Density-matrix bounds for CH₃SeH as C–Se–H4 bends, (6e, 6o)

The model geometry is Cs, with these bond lengths in Å: C–Se 1.95; C–H1, C–H3 1.09; C–H2 1.09; Se–H4 1.47. Angles: H2–C–Se 106°, H1–C–Se 111°, H4–Se–C 95°. Dihedrals: H1–C–Se–H4 62°, H2–C–Se–H4 180°. From there the angle C–Se–H4 is set to θ = 75°, 90°, 105°, 120°, 135°, 150°, 165° and 180°, the two arms turning rigidly. At each point H is the Coulomb Hamiltonian of 6 electrons in the 6 natural orbitals of a ¹A′ CASSCF/cc-pVDZ solution, with 19 inner orbitals (13 a′, 6 a″) kept full. This finite model is defined by its integrals in double precision, and its lower bounds say nothing about the continuum.

Orbitals at 90° (Cs labels; main atomic weights):
1 (a′): σ(C–H2); C 2p 44%, H2 1s 41%
2 (a′): σ(C–Se, Se–H4); Se 4p 57%, H4 1s 24%
3 (a′): σ(C–Se, Se–H4); Se 4p 45%, C 2p 28%
4 (a′): σ*(C–Se, Se–H4); Se 4p 50%, C 2p 23%
5 (a′): σ*(C–Se, Se–H4); H4 1s 34%, Se 4p 34%
6 (a′): σ*(C–H2); H2 1s 52%, C 2p 32%

E(θ) is H's lowest singlet eigenvalue, in millihartree (mEh) from −2440.001 hartree. The correlation energy will mean its depth below the restricted Hartree–Fock solution of H that is reached from Φ, the closed-shell determinant of these orbitals with most weight in that state. How do the lower bounds hold up along this path, and do MP2 or coupled cluster fall below them?

Energy bounds are rounded outwards (lower ones down, upper ones up), and MP2, CCSD and CCSD(T) energies towards E. The bounds' gaps, and the percentages that follow, come from the printed numbers.

⟨H⟩ is linear in the one- and two-electron density matrices (the moments), so its minimum under conditions that every state obeys is a lower bound, here certified in interval arithmetic. The minimizing moments are called the optimum. With annihilators a, occupations n = a†a and their total N, ⟨B†B⟩ ≥ 0 for any linear combination B of monomials aa (D), a†a† (Q) or a†a (G). For aaa (T1) or a†aa (T2), the three-electron terms cancel in ⟨B†B + BB†⟩ ≥ 0. The moments are spin-invariant, and obey the sum rules ⟨X(N − 6)⟩ = ⟨XS_z⟩ = 0 for X = 1 or a†a.

Full CI gives the trial state Ψ (¹A′), which is numerically exact, so the gaps below are the lower bounds' own slack.
θ | natural occupations | weight of Φ | correlation energy | E ≤
75° | 1.98 1.97 1.96 0.04 0.03 0.02 | 0.96 | 56.9 | −42.045
90° | 1.98 1.97 1.97 0.03 0.03 0.02 | 0.96 | 54.3 | −54.507
105° | 1.98 1.97 1.97 0.03 0.03 0.02 | 0.96 | 53.6 | −52.941
120° | 1.98 1.97 1.97 0.04 0.02 0.02 | 0.96 | 54.3 | −39.618
135° | 1.98 1.97 1.97 0.05 0.02 0.02 | 0.96 | 56.2 | −16.287
150° | 1.98 1.96 1.96 0.06 0.02 0.02 | 0.95 | 58.8 | 15.056
165° | 1.98 1.96 1.95 0.07 0.02 0.02 | 0.95 | 60.4 | 51.017
180° | 1.99 1.98 1.94 0.06 0.02 0.01 | 0.96 | 54.4 | 78.993

Lower bounds, with each gap as a share of the correlation energy:
θ | DQ | DQG | DQG+T1 | DQG+T1+T2
75° | −131.3 (157%) | −44.32 (4.0%) | −42.449 (0.71%) | −42.095 (0.088%)
90° | −125.2 (130%) | −56.96 (4.5%) | −54.833 (0.60%) | −54.552 (0.083%)
105° | −121.5 (128%) | −55.59 (4.9%) | −53.269 (0.61%) | −52.985 (0.082%)
120° | −110.6 (131%) | −42.33 (5.0%) | −40.017 (0.73%) | −39.663 (0.083%)
135° | −88.4 (128%) | −19.00 (4.8%) | −16.775 (0.87%) | −16.334 (0.084%)
150° | −57.7 (124%) | 12.38 (4.6%) | 14.493 (0.96%) | 15.006 (0.085%)
165° | −22.0 (121%) | 48.46 (4.2%) | 50.433 (0.97%) | 50.966 (0.084%)
180° | 11.0 (125%) | 76.61 (4.4%) | 78.529 (0.85%) | 78.953 (0.074%)
mean seconds | 0.08 | 0.2 | 0.3 | 1.9

Next is the DQG optimum, uncertified. An eigenvalue is the least value of a condition's mean square over B with coefficients of norm 1 (– if above −10⁻⁵).
θ | DQG gap | largest difference from Ψ's occupations | T1 eigenvalue | T2 eigenvalue | gap closed by T1
75° | 2.275 | 0.0034 | −0.0029 | −0.0045 | 82%
90° | 2.453 | 0.0023 | −0.0033 | −0.0056 | 87%
105° | 2.649 | 0.0033 | −0.0035 | −0.0059 | 88%
120° | 2.712 | 0.0031 | −0.0035 | −0.0066 | 85%
135° | 2.713 | 0.0022 | −0.0033 | −0.0055 | 82%
150° | 2.676 | 0.0040 | −0.0030 | −0.0043 | 79%
165° | 2.557 | 0.0038 | −0.0026 | −0.0039 | 77%
180° | 2.383 | 0.0020 | −0.0022 | −0.0034 | 81%

At 90°, Ψ has the leading weights |222000⟩ 0.961, |211110⟩ 0.010, |022002⟩ 0.0067 (digits are occupations of that point's natural orbitals, in order). The DQG optimum violates T2, for example on orbitals 2, 3 [σ(C–Se, Se–H4)] and 4, 5 [σ*(C–Se, Se–H4)]. Take B₁ = a†₅↓a₄↑a₂↑ and B₂ = a†₅↓a₅↑a₃↑ (braces are anticommutators).
rounded mean of | Ψ | DQG
{B₁†, B₁} = n₂↑n₄↑(1−n₅↓) + (1−n₂↑)(1−n₄↑)n₅↓ = n₅↓ + n₂↑n₄↑ − n₂↑n₅↓ − n₄↑n₅↓ | 0.0124 | 0.0149
{B₂†, B₂} = n₃↑n₅↑(1−n₅↓) + (1−n₃↑)(1−n₅↑)n₅↓ | 0.0058 | 0.0030
{B₁†, B₂} = [(1−n₅↓) + n₅↓]a†₂↑a†₄↑a₅↑a₃↑ = a†₂↑a†₄↑a₅↑a₃↑ | −0.0075 | −0.0080
In the last column the cross term's size exceeds the Cauchy–Schwarz limit √(0.0149×0.0030) = 0.0067. For B = B₁ + 2B₂, ⟨B†B + BB†⟩ = 0.0149 + 4×0.0030 − 4×0.0080 = −0.0051, against 0.0056 in Ψ. Alone, this 2×2 block gives E ≥ −56.83, closing 5.3% of the gap.

That optimum also violates T1, for example on orbitals 2, 3 [σ(C–Se, Se–H4)] and 5 [σ*(C–Se, Se–H4)]. Take B₁ = a₅↑a₃↓a₃↑ and B₂ = a₅↑a₂↓a₂↑.
rounded mean of | Ψ | DQG
{B₁†, B₁} = n₃↑n₃↓n₅↑ + (1−n₃↑)(1−n₃↓)(1−n₅↑) = 1 − n₃↑ − n₃↓ − n₅↑ + n₃↑n₃↓ + n₃↑n₅↑ + n₃↓n₅↑ | 0.0117 | 0.0137
{B₂†, B₂} = n₂↑n₂↓n₅↑ + (1−n₂↑)(1−n₂↓)(1−n₅↑) | 0.0051 | 0.0040
{B₁†, B₂} = [n₅↑ + (1−n₅↑)]a†₃↑a†₃↓a₂↓a₂↑ = a†₃↑a†₃↓a₂↓a₂↑ | 0.0066 | 0.0083
In the last column the cross term's size exceeds the Cauchy–Schwarz limit √(0.0137×0.0040) = 0.0074. For B = B₁ − 2B₂, ⟨B†B + BB†⟩ = 0.0137 + 4×0.0040 − 4×0.0083 = −0.0035, against 0.0057 in Ψ. Alone, this 2×2 block gives E ≥ −56.94, closing 0.8% of the gap.

At 120°, Ψ has the leading weights |222000⟩ 0.961, |211110⟩ 0.0063, |022002⟩ 0.0061. The DQG optimum violates T2, for example on orbitals 2 [σ(Se–H4)], 3 [σ(C–Se)] and 4, 5 [σ*(C–Se, Se–H4)]. Take B₁ = a†₄↓a₅↑a₂↑, B₂ = a†₄↓a₄↑a₂↑ and B₃ = a†₄↓a₄↑a₃↑.
rounded mean of | Ψ | DQG
{B₁†, B₁} = n₂↑(1−n₄↓)n₅↑ + (1−n₂↑)n₄↓(1−n₅↑) = n₄↓ − n₂↑n₄↓ + n₂↑n₅↑ − n₄↓n₅↑ | 0.0083 | 0.0095
{B₂†, B₂} = n₂↑n₄↑(1−n₄↓) + (1−n₂↑)(1−n₄↑)n₄↓ | 0.0072 | 0.0055
{B₃†, B₃} = n₃↑n₄↑(1−n₄↓) + (1−n₃↑)(1−n₄↑)n₄↓ | 0.0058 | 0.0029
{B₁†, B₂} = [n₂↑(1−n₄↓) − (1−n₂↑)n₄↓]a†₅↑a₄↑ = (n₂↑ − n₄↓)a†₅↑a₄↑ | −0.0036 | −0.0039
{B₁†, B₃} = [(1−n₄↓) + n₄↓]a†₂↑a†₅↑a₄↑a₃↑ = a†₂↑a†₅↑a₄↑a₃↑ | −0.0054 | −0.0053
{B₂†, B₃} = [n₄↑(1−n₄↓) − (1−n₄↑)n₄↓]a†₂↑a₃↑ = (n₄↑ − n₄↓)a†₂↑a₃↑ | −0.0001 | −0.0004
For B = B₁ + B₂ + 2B₃, the last column gives ⟨B†B + BB†⟩ = 0.0095 + 0.0055 + 4×0.0029 − 2×0.0039 − 4×0.0053 − 4×0.0004 = −0.0040, against 0.0095 in Ψ. Alone, this 3×3 block, the better of two tried, gives E ≥ −42.23, closing 3.7% of the gap.

MP2, CCSD (iterated from the CISD amplitudes) and CCSD(T) are floating-point values for the same H, on the restricted Hartree–Fock solution that Φ relaxes to.
θ | HOMO–LUMO gap (hartree) | MP2 | CCSD | CCSD(T)
75° | 0.74 | −24.4 | −41.932 | −41.992
90° | 0.82 | −37.5 | −54.398 | −54.465
105° | 0.89 | −36.1 | −52.804 | −52.892
120° | 0.83 | −22.3 | −39.437 | −39.557
135° | 0.75 | 2.1 | −16.05 | −16.208
150° | 0.68 | 35.0 | 15.38 | 15.157
165° | 0.63 | 71.9 | 51.44 | 51.144
180° | 0.66 | 96.8 | 79.26 | 79.051
All the values shown lie above the upper bounds, and so above E.

One point's lower bound and another's upper bound enclose E(180°) − E(90°), which the trial energies put at 133.5.
conditions | at least | at most | width over that
DQG | 76.61 − (−54.507) = 131.117 | 78.993 − (−56.96) = 135.953 | 3.6%
DQG+T1 | 78.529 − (−54.507) = 133.036 | 78.993 − (−54.833) = 133.826 | 0.59%
DQG+T1+T2 | 78.953 − (−54.507) = 133.46 | 78.993 − (−54.552) = 133.545 | 0.064%
DQG+T1 proves that 90° is the lowest of these points in this orbital space, whereas DQG cannot rule out 105°.